Is there a complete gap above band 2 of a hexagonal lattice with plane group p6mm?

An atom in the infinite continuum has H = −∇² + V with

V = 0.6 [cos x + cos y + cos(x − y)] − 0.4 [cos(2x − y) + cos(x − 2y) + cos(x + y)] − 0.2 [cos 2x + cos 2y + cos(2x − 2y)] + 0.2 [cos(3x − 2y) + cos(3x − y) + cos(2x − 3y) + cos(2x + y) + cos(x − 3y) + cos(x + 2y)].

The coordinates are the phases bᵢ·r of the cell's reciprocal basis, so ∇² = ∂x² + ∂x∂y + ∂y², with energies in units of ħ²b₁²/2m. Reciprocal vectors G = (h, j) have integer entries, and |G|² = h² + hj + j². Bound Δ = min E₃(k) − max E₂(k), over the whole Brillouin zone of the primitive cell.

Bounds are rounded outwards (lower ones down, upper ones up), and squared distances are rounded up. Percentages and bounds on Δ come from the printed numbers, unless marked “before rounding” or “by slope”.

Term by term V ≥ −(0.6×3 + 0.4×3 + 0.2×3 + 0.2×6) = −4.8, and subdividing the cell proves V ≥ v = −2.41. Treated as separate oscillators (uncertified), the wells give Δ ≈ 0.18.

well at (in units of π) | per primitive cell | V | curvatures κ | quanta √(2κ) | lowest level
(2/3, 4/3) | 2 | −2.40 | 3.75, 3.75 | 2.74, 2.74 | 0.34
(0, 1) | 3 | −1.20 | 0.100, 4.50 | 0.447, 3.00 | 0.52
(0, 1/3) | 6 | 0.60 | 0.400, 1.80 | 0.894, 1.90 | 2.00

Symmetry and time reversal leave 1/12 of the zone, a triangle with corners Γ = (0, 0), M = (1/2, 0) and K = (1/3, 1/3), where |k|² ≤ 1/3. Plane waves up to a cutoff give upper bounds. On the rest H(k) ≥ d(G) = (|G| − |k|max)² − 2.41. If every d exceeds 0.7, subtracting Σ V|G⟩⟨G|V/(d − 0.7) over them (Schur) gives a lower matrix, whose levels below 0.7 are lower bounds at every k. Where a coarse search puts the edges, the two matrices give:

G² up to | waves | least d | E₂ at Γ | E₃ at K
3 | 13 | (√4 − 0.577)² − 2.41 ≈ −0.4 | ≤ 0.101, no lower bound | ≤ 0.579, no lower bound
4 | 19 | (√7 − 0.577)² − 2.41 ≈ 1.9 | [−0.300, −0.088] | [0.337, 0.551]
13 | 55 | (√16 − 0.577)² − 2.41 ≈ 9.3 | [−0.13125, −0.13073] | [0.4978, 0.4993]
27 | 97 | (√28 − 0.577)² − 2.41 ≈ 19.8 | [−0.131045, −0.131023] | [0.498196, 0.498212]

With 97 waves, the symmetry points and corners show that Δ ≤ 0.499 + 0.132 = 0.631:

k | levels for V = 0 | lower bands, roughly | E₂ | E₃
Γ | 0, 1 (×6) | −0.57 | [−0.132, −0.131] | [0.578, 0.579]
M | 1/4 (×2), 3/4 (×2) | −0.47 | [−0.337, −0.336] | [0.543, 0.544]
K | 1/3 (×3) | −0.41 | [−0.406, −0.405] | [0.498, 0.499]

In between, use that H(k) − |k|² is affine in k. Cut the domain into six cells and freeze the two lowest states of each centre. Their top Ritz value is at least E₂ and convex in k, so the corners prove E₂ ≤ −0.119:

corners | top Ritz value there
Γ, (1/8, 0), (1/24, 1/24) | −0.119, −0.148, −0.139
(1/24, 1/24), (1/8, 0), (1/12, 1/12) | −0.136, −0.154, −0.163
(1/12, 1/12), (1/4, 0), (1/6, 1/6) | −0.154, −0.209, −0.236
(1/8, 0), (1/4, 0), (1/12, 1/12) | −0.153, −0.211, −0.157
(1/6, 1/6), M, K | −0.224, −0.294, −0.369
(1/4, 0), M, (1/6, 1/6) | −0.213, −0.319, −0.219

For E₃, cut the domain afresh, and in each cell add to the lower matrix a large multiple of the projector on the centre's two lowest states. That has rank two, so the least eigenvalue μ is still at most E₃. For any point c, μ − |k − c|² is concave in k, so its least value at the corners bounds the whole cell. With rounded entries this gives E₃ ≥ 0.479:

corners | μ there | c | squared distance to c | least difference
Γ, (1/4, 0), (1/6, 1/6) | 0.512, 0.553, 0.538 | (0.06, 0.06) | 0.011, 0.029, 0.035 | 0.501
(1/6, 1/6), (1/3, 1/12), (1/4, 1/4) | 0.541, 0.528, 0.508 | (1/4, 1/4) | 0.021, 0.021, 0 | 0.507
(1/4, 0), M, (1/6, 1/6) | 0.555, 0.538, 0.519 | (0.3, 0.1) | 0.018, 0.030, 0.014 | 0.505
(1/4, 1/4), (1/3, 1/12), K | 0.511, 0.518, 0.485 | (0.33, 0.27) | 0.009, 0.035, 0.005 | 0.480
(1/3, 1/12), (5/12, 1/6), K | 0.526, 0.514, 0.481 | (0.33, 0.3) | 0.047, 0.014, 0.002 | 0.479
(1/3, 1/12), M, (5/12, 1/6) | 0.538, 0.533, 0.508 | (5/12, 1/6) | 0.021, 0.021, 0 | 0.508

Conversely, E₂ ≥ −0.131045 at Γ and E₃ ≤ 0.498212 at K, so Δ ≤ 0.629257. The slack is the distance to that, as a share of its size. Now bisect the worst cell repeatedly, each half keeping its parent's bound if that is better. Here the corner values and distances aren't rounded. For comparison, the last column uses only that √(E + 2.41) has slope at most 1 in k, with at least as many cells.

cells | max E₂ ≤ | min E₃ ≥ | Δ ≥ | slack | time | Δ ≥, by slope
1 + 1 | 0.050 | 0.351 | 0.301 | 52% | 10 ms | −1.381
6 + 6 | −0.119 | 0.480 | 0.599 | 4.8% | 74 ms | −0.192
24 + 24 | −0.131023 | 0.498169 | 0.629192 | 0.010% | 0.3 s | 0.283

So 0.629192 ≤ Δ ≤ 0.629257, and the gap is complete. Before rounding, the cutoff's uncertainty in the two levels behind the upper bound makes up 57% of this interval. Discarding the cells whose bounds rule them out puts the maximum within 0.0091 of Γ and the minimum within 0.0091 of K, up to symmetry, so the gap is indirect. The oscillator estimate is about 0.29 times the gap.

The same proof at other depths gives:

V scaled by | max E₂ | min E₃ | Δ
0.25 | [0.757, 0.758] | [0.468, 0.469] | [−0.290, −0.288]
0.5 | [0.484, 0.485] | [0.555, 0.556] | [0.070, 0.072]
0.75 | [0.187, 0.188] | [0.566, 0.567] | [0.378, 0.380]
1 | [−0.131045, −0.131023] | [0.498169, 0.498212] | [0.629192, 0.629257]

The gap opens between 0.25 and 0.5 times this depth.